Jaynes–Cummings–Hubbard model on the chain at filling 1

Each site of the infinite chain holds any number of photons a, and one two-level atom with lowering operator σ, so that n = a†a + σ†σ counts excitations. A site has 2 neighbours.
H = −Σ_⟨ij⟩ K_ij + Σ u_i, with K_ij = a_i†a_j + h.c. and u = −8σ†σ − 16(a†σ + σ†a).
Bound e, the lowest energy per site at mean density ⟨n⟩ = 1.

Bounds and percentage ranges are rounded outwards (lower ends down, upper ends up), and the tail's coefficients down. Gaps and other percentages come from the printed numbers.

Anderson's bound writes H as a sum of overlapping cluster Hamiltonians h, each at least its lowest level. A chemical potential handles the density: replacing u by v = u + 9.2n shifts e by 9.2. Each h conserves N = Σ n, so small N can be diagonalized (levels at or near the minimum are rounded down, to certified floors). For the tail of large N, h is bounded by a sum of one-site floors, since ±K_ij ≤ n_i + n_j, and a tangent to the lower polariton, −4 − √(16 + 256n), gives u ≥ −3249/196 − (256/49)n.
A bond has h = −K₁₂ + ½(v₁ + v₂). On |σ, σ⟩, |a, σ⟩, |a, a⟩, |aσ, 0⟩, |a², 0⟩ (symmetrized) it is [1.2, −8√2, 0, 0, 0; −8√2, 5.2, −8√2, −1, 0; 0, −8√2, 9.2, 0, −2; 0, −1, 0, 5.2, −8√2; 0, 0, −2, −8√2, 9.2]. For N = 0…5 the lowest levels are 0, −6.03941, −11.437961, −11.39909, −10.85436, −9.95012. For whole n the floor is (242/245)n − 8.2883 ≥ 0.96n − 8.2883 on each end, so h ≥ 0.96N − 16.5766, which is at least −10.8166 from N = 6 on. So e ≥ −9.2 − 11.437961 ≥ −20.63797.

For the star of bonds around a site, let h be 0.84u + 12.11n at the centre, plus the mean of 0.16u + 3.25n − K over its 2 neighbours. For N = 0…6 the lowest levels are 0, −5.13286, −5.19963, −5.216908, −4.28662, −3.29118, −2.23759, and none is below −1.14171 from there to N = 16. For whole n the floor is (941/140)n − 13.925 ≥ 0.7n − 13.925 on the centre and 0.70704n − 1.3262 ≥ 0.7n − 1.3262 on each of 2 tips, so h ≥ 0.7N − 16.5774, which is at least −4.6774 from N = 17 on. The stars add up to H with u replaced by u + 15.36n, so e ≥ −15.36 − 5.216908 ≥ −20.57691.

Trial states bound e from above. The best Gutzwiller product of one-site states that was found has n = 1. On-site energy −20.49242 and hopping 0 give e ≤ −20.49242. Products of clusters of 2 sites, holding 1/2 of the bonds, give −20.52907. A pair gas starts from n = 1 everywhere, each site in its lowest state, with energy −20.492422. Exciting a bond to the normalized first-order correction to its two sites costs Δ = 14.0542, with matrix element τ = 1.01633. Let ψ be the square root of a distribution that excites disjoint bonds with weight y² each, y = 0.071. As ψ ≥ 0 and no off-diagonal element of H is positive, other hops can be dropped, and a bond that is excited with probability w adds at most w(Δ − 2τ/y). The monomer–dimer recursion gives w ≥ 0.00496602. With 1 bond per site that adds at most −0.072378, so e ≤ −20.56480. Matrix-product states of bond dimension 2, 4, 8 and 12 give −20.53018, −20.56668, −20.56668 and −20.56668.

In the table, a cluster's bonds first have equal weights within a class, each with its share of its ends. Then each u, n and bond gets its own weight. The chemical potential is optimized for every entry. Sectors up to the listed N are certified one by one, on symmetric states, which hold the lowest level by Perron–Frobenius. An asterisk means that the tail's floor is reached, so a higher N could do better. Gaps from the reweighted bounds to −20.56668 are relative to T = 0.150, the size of the hopping energy in the matrix-product state.
clusters | sites | N ≤ | states in the largest sector | e ≥ (equal) | e ≥ (reweighted) | gap | seconds
bonds | 2 | 18 | 37 | −20.63797 | −20.63797 | 48% | 0.1
stars | 3 | 15 | 466 | −20.59178 | −20.57689* | 6.8% | 2
4 consecutive sites | 4 | 26 | 23530 | −20.58322 | −20.57065* | 2.6% | 11
5 consecutive sites | 5 | 19 | 88266 | −20.57906 | −20.57050* | 2.5% | 66

For the 5 consecutive sites, leaving the weights of n, of u or of the bonds unoptimized gives −20.57537, −20.57741 or −20.57248. With all weights free, also making equivalent sites agree on every P(n) up to n = 4 gives −20.56711. Thus −20.56711 ≤ e ≤ −20.56668, and the Gutzwiller bound is too high by 49% to 50% of T.

With the hopping scaled by s, using reweighted stars (the Gutzwiller bound stays at −20.49242):
s | e ≥
1/4 | −20.49744
1/2 | −20.51242
3/4 | −20.53860 (limited by the tail)
5/4 | −20.62835
3/2 | −20.69403
2 | −20.87115
As e is concave in s, the true hopping energy at s = 1 is at least (−20.62835 + 20.56668)/0.25 = −0.24668 and at most (−20.56668 + 20.5386)/0.25 = −0.11232.